Randomly cut springs in a harmonic chain of linked squares: the zero-point energy

Atoms of mass 1 (A) and 3 (B) on the infinite chain of linked squares (rings ABAB, each joined to the next by a link between A sites) have one displacement x each. An A site (1/2 of all) has 2 ring bonds and 1 link bond, and a B site has 2 ring bonds. A bond costs ½K(x_i − x_j)², with K = 4 (ring) and 1 (link), and each site has a tether 2x². Independently, with probability 1/4, each ring bond is removed.
Bound the quantum ground-state energy per atom, e, with ħ = 1.

Bounds and ranges, including those in percent, are rounded outwards (lower ends down, upper ends up). Gaps and other percentages come from the printed bounds.

Let ξ = 1 or 0 be the factor on a ring bond's stiffness, so that ξ_k = ⟨ξᵏ⟩ = 3/4 for every k ≥ 1. With D the force-constant matrix in mass-weighted coordinates, e = ½ tr √D per atom. This is 1.362122 to 1.362123 if every ξ = 1, and 0.844861 to 0.844862 if every ξ = 0. It is jointly concave in the ξ's and, as a trace norm, jointly convex in their square roots. By Jensen's inequality, the uniform crystal with ξ = 3/4 gives e ≤ 1.2575, and that with ξ = 9/16 = ⟨√ξ⟩² gives e ≥ 1.1715. Raising one ξ lowers D^(−1/2), and with it the slope of e in any other, so e is also concave in the probability. Two pure domains thus give e ≥ 3/4 × 1.362122 + 1/4 × 0.844861 ≥ 1.2328.

At most μ₀ = 1 mode per atom can have ω > 0. The moments μ_k = tr Dᵏ per atom are sums over closed walks on the springs. Staying on one has the weight K(1/m_i + 1/m_j), and stepping to another at the same atom ±K/m (a tether is a spring with one end fixed). Using one ring bond j times brings a factor ξ_j:
μ₁ = 19/6 + (16/3)ξ₁ = 43/6
μ₂ = 125/9 + (392/9)ξ₁ + (256/9)ξ₂ + (160/9)ξ₁² = 701/9
μ₃ = 1922/27 + (2872/9)ξ₁ + (3136/9)ξ₂ + (2224/9)ξ₁² + (4096/27)ξ₃ + (2560/9)ξ₁ξ₂ = 26585/27
μ₄ = 31556/81 + (182464/81)ξ₁ + (28960/9)ξ₂ + (68768/27)ξ₁² + (200704/81)ξ₃ + (45568/9)ξ₁ξ₂ + (65536/81)ξ₄ + (163840/81)ξ₁ξ₃ + (34304/27)ξ₂² + (1024/9)ξ₁²ξ₂ + (512/9)ξ₁⁴ = 1065692/81

Now 2e sums ω over the modes, and μ_k sums ω²ᵏ. By Hölder's inequality, e ≤ ½√(μ₀μ₁) ≤ 1.3386 and e ≥ ½√(μ₁³/μ₂) ≥ 1.0869. Polynomials that are nonnegative for ω ≥ 0 and have no odd power beyond ω, summed over the modes, do better:
(ω − 1.5)²(ω − 3.5)²(ω² + 10ω + 30.25) = ω⁶ − 34.25ω⁴ + 576.4375ω² − 1312.5ω + 833.765625 ≥ 0, so 2625e ≤ 833.765625μ₀ + 576.4375μ₁ − 34.25μ₂ + μ₃, or e ≤ 1.2503.
ω(ω − 2)²(ω − 4)²(11ω³ + 132ω² + 556ω + 864) = 11ω⁸ − 456ω⁶ + 6576ω⁴ − 47360ω² + 55296ω ≥ 0, so 110592e ≥ 47360μ₁ − 6576μ₂ + 456μ₃ − 11μ₄, or e ≥ 1.1889.

Such polynomials with n double roots need the moments up to μ_2n, and the best roots are Gauss nodes. The moments are exact, from an expansion in the fluctuations of ξ with the listed number of terms.
n | μ_2n/μ_(2n−1) | terms | e ≥ | e ≤ | gap/upper bound | seconds from n − 1 to n
2 | 13.4 | 59 | 1.205 | 1.248 | 3.4% | 0.002
3 | 14.0 | 177 | 1.2354 | 1.2427 | 0.59% | 0.002
4 | 14.3 | 479 | 1.23961 | 1.24195 | 0.19% | 0.004
5 | 14.5 | 1249 | 1.24139 | 1.24179 | 0.032% | 0.005
6 | 14.7 | 3129 | 1.241617 | 1.241767 | 0.012% | 0.01
8 | 14.9 | 17256 | 1.241744 | 1.241758 | 0.0011% | 0.09
9 | 14.9 | 40105 | 1.241752 | 1.241757 | 0.00040% | 0.2
In all, 1.241752 ≤ e ≤ 1.241757.

The random mixture lies 0.725% to 0.727% above two pure domains. At other probabilities, with n = 13:
probability | μ₁ | μ₂ | e ≥ | e ≤ | excess over domains
0.1 | 239/30 | 4189/45 | 1.314787 | 1.314788 | 0.335% to 0.336%
0.5 | 35/6 | 163/3 | 1.115025 | 1.115026 | 1.045% to 1.046%
0.75 | 4.5 | 33 | 0.982570 | 0.982571 | 0.861% to 0.862%
0.9 | 3.7 | 319/15 | 0.900552 | 0.900553 | 0.442% to 0.443%